Spectral gap of a quantum graph with 13 vertices and 14 wires

The wires are AB, AD, AJ, BC, BK, CD, CE, CF, DL, FI, GI, IM of length 1; FG, GH of length 2. The Hamiltonian is −d²/dx², with ψ continuous and outgoing slopes that add up to zero at each vertex, so λ₁ = 0. Bound the gap λ₂. Then enclose the next levels.

Bounds are rounded outwards (lower ones down, upper ones up). Percentages and ratios come from the printed bounds.

Cutting AJ, BK, CE, CF, DL, GH or IM disconnects the graph, so rearrangement compares it only with an interval of the same length 16 (Nicaise): λ₂ ≥ π²/256 ≥ 0.0385.

From above, take ψ linear on each wire, with A = −8, B = −7, C = −4, D = −7, E = −4, F = 4, G = 9, H = 12, I = 7, J = −9, K = −8, L = −8, M = 8.

wire | ℓ | ∫ψ′² | ∫ψ | ∫ψ²
AB | 1 | 1 | −15/2 | 169/3
AD | 1 | 1 | −15/2 | 169/3
AJ | 1 | 1 | −17/2 | 217/3
BC | 1 | 9 | −11/2 | 31
BK | 1 | 1 | −15/2 | 169/3
CD | 1 | 9 | −11/2 | 31
CE | 1 | 0 | −4 | 16
CF | 1 | 64 | 0 | 16/3
DL | 1 | 1 | −15/2 | 169/3
FG | 2 | 25/2 | 13 | 266/3
FI | 1 | 9 | 11/2 | 31
GH | 2 | 9/2 | 21 | 222
GI | 1 | 4 | 8 | 193/3
IM | 1 | 1 | 15/2 | 169/3
all | 16 | 118 | 3/2 | 2530/3

With its mean removed, λ₂ ≤ 118/(2530/3 − (3/2)²/16) = 22656/161893 ≤ 0.1400.

On all such functions, ∫ψ′² − 0.135∫ψ² has the diagonal (2.865, 2.865, 3.82, 2.865, 0.955, 2.32, 1.775, 0.41, 2.865, 0.955, 0.955, 0.955, 0.955) and the off-diagonals −1.0225 for ℓ = 1 and −0.545 for ℓ = 2. Of its pivots 2.87, 2.50, 3.40, 2.04, 0.587, 1.72, 1.60, 0.225, 0.193, 0.113, −4.09, 1.27, 0.038, one is negative, so these functions' gap exceeds 0.135. The rest of a general ψ vanishes at the vertices, adds its energy without a cross term, and costs at least π²/4. By Cauchy–Schwarz, 1/λ₂ ≤ 1/0.135 + 4/π², so λ₂ ≥ 0.1279. Dividing the wires into equal elements, the same two arguments give:

length | nodes | lower | upper | width/upper | time
1 | 15 | 0.1342 | 0.1362 | 1.5% | 1 ms
1/2 | 31 | 0.13450 | 0.13497 | 0.35% | 2 ms
1/4 | 63 | 0.13456 | 0.13469 | 0.097% | 5 ms
1/8 | 127 | 0.134581 | 0.134611 | 0.022% | 10 ms

On a wire of length ℓ, a solution of energy k² is fixed by its end values, which allows an exact count. The number of levels below k² is Σ⌊kℓ/π⌋ plus the number of negative Gaussian pivots of the vertex matrix with diagonal Σ cot kℓ and off-diagonals −1/sin kℓ.

Here every kℓ is below π, so only the pivots count.

k | pivots, A to M | count
0.36686 | 7.81, 6.81, 9.27, 5.56, 1.60, 4.68, 4.34, 0.596, 0.348, −0.097, 57.3, 3.17, 8.4×10⁻⁶ | 1
0.36687 | 7.81, 6.81, 9.27, 5.56, 1.60, 4.68, 4.34, 0.596, 0.347, −0.098, 56.6, 3.17, −0.00030 | 2

The count alone gives 0.1345862 ≤ λ₂ ≤ 0.1345936, and its lower bound is 3.5 times the first one.

The same count encloses the next levels, here beside Friedlander's lower bound (nπ/32)² and the levels ((n − 1)π/16)² of an interval, which are no bound in general.

n | Friedlander | interval | lower | upper
3 | 0.0867 | 0.154 | 0.5872 | 0.5873
4 | 0.154 | 0.347 | 0.9126 | 0.9127
5 | 0.240 | 0.617 | 0.9671 | 0.9672
6 | 0.346 | 0.964 | 1.395 | 1.396
7 | 0.472 | 1.39 | 1.548 | 1.550
8 | 0.616 | 1.89 | 2.467 | 2.468
9 | 0.780 | 2.47 | 3.598 | 3.599
10 | 0.963 | 3.12 | 3.842 | 3.844
11 | 1.16 | 3.86 | 4.657 | 4.658
12 | 1.38 | 4.66 | 4.779 | 4.780